Glauber dynamics of the hard-core gas on the dice lattice

Every site of the dice lattice (each hub site has 6 neighbours; each rim site has 3 neighbours) has a particle (●) or none (○). A configuration's weight has a factor 0 per bond with both ends occupied, 3 per particle on hub sites and 1/5 per particle on rim sites. At rate 1 each site is redrawn given the rest. Bound the generator's least nonzero decay rate Δ, for all large periodic systems whose sides are multiples of 6 cells.

All bounds and ranges are rounded outwards (lower limits down, upper ones up). The percentage width comes from the printed bounds.

Dobrushin's bound. A one-site difference between two coupled copies heals at rate 1. It spreads to a neighbour no faster than its influence, the total variation by which it changes that neighbour's law. So Δ ≥ 1 − Σ influence. Throughout, outside neighbours are treated as independent, even if shared or adjacent, which only adds cases. A site's law, as one neighbour (the partner) changes, with one row for each value of its odds:
other neighbours | odds ●:○ without the partner | P(●) if the partner is ●, ○ | influence
hub site:
●●●●● | 0:1 | 0, 0 | 0
○○○○○ | 3:1 | 0, 3/4 | 3/4
rim site:
●● | 0:1 | 0, 0 | 0
○○ | 1:5 | 0, 1/6 | 1/6
Here weighting hub and rim sites 2:3 multiplies each term by the neighbour's weight over the site's, and 1 − max(9·1/6, 2·3/4) is −1/2, so it fails.

Pairs. Minus the generator is a sum H of projectors hₓ = 1 − (conditional average over site x), which commute unless adjacent, so H² ≥ H + Σ{h,h′} over bonds. Also {h,h′} ≥ −c(th + h′/t) for any t > 0, with c the two sites' maximal correlation given the rest. The largest distinct values:
their odds without each other | joint weights | c²
3:1, 1:5 | [[0,15], [1,5]] | 15²/(15·6·1·20) = 1/8
So c ≤ 0.3536. Then weighting hub and rim sites 7:5 multiplies each term by the neighbour's weight over the site's, and 1 − max((30/7)·0.3536, (21/5)·0.3536) is about −0.52, so it fails.

Clusters. A semidefinite program shares the products in H² among the bonds and the connected sets of k sites, so that each set's Σb{h,h′} + Σah is ≥ 0 for every boundary. Then Δ ≥ 1 − Σa, summed over the sets that contain a site.
k | shapes | boundary cases | Δ ≥ (each a constant) | Δ ≥ (each a depends on the neighbours) | unknowns in the latter | seconds
2 | 1 | 3 | fails (≈ −0.50) | fails (≈ −0.50) | 2 | 0.01
3 | 2 | 13 | fails (≈ −0.061) | fails (≈ −0.061) | 10 | 0.02
4 | 4 | 37 | 0.133 | 0.133 | 25 | 0.06
5 | 7 | 120 | 0.161 | 0.161 | 68 | 0.5
Without the positive products of non-neighbours, k = 5 gives none.

Upper bound. Δ ≤ ⟨H²⟩/⟨H⟩ for any test function. Take Σεₓuₓ, with u = 1, 0 on ●, ○ and ε alternating in sign, of size 1:3 on hub and rim sites. With dₓ = hₓuₓ, the ratio is 1 + 2Σ_bonds Re(ε*ε′)⟨dd′⟩/Σ_sites |ε|²⟨d²⟩. Each average lies between its extremes over all boundary conditions of a surrounding patch:
patch | ⟨d²⟩ hub | ⟨d²⟩ rim | ⟨dd′⟩ | Δ ≤
9 sites (0.03 s) | 0.125 to 0.187 | 0.002 to 0.139 | 0.0015 to 0.0298 | 0.980
14 sites (0.06 s) | 0.125 to 0.184 | 0.0025 to 0.0312 | 0.0015 to 0.0286 | 0.928
20 sites (1 s) | 0.125 to 0.184 | 0.003 to 0.0128 | 0.00158 to 0.00449 | 0.863
Per cell, the last is 1 + (−36·0.00158)/(0.184 + 18·0.0128). So 0.161 ≤ Δ ≤ 0.863, a width of 81% of the upper bound.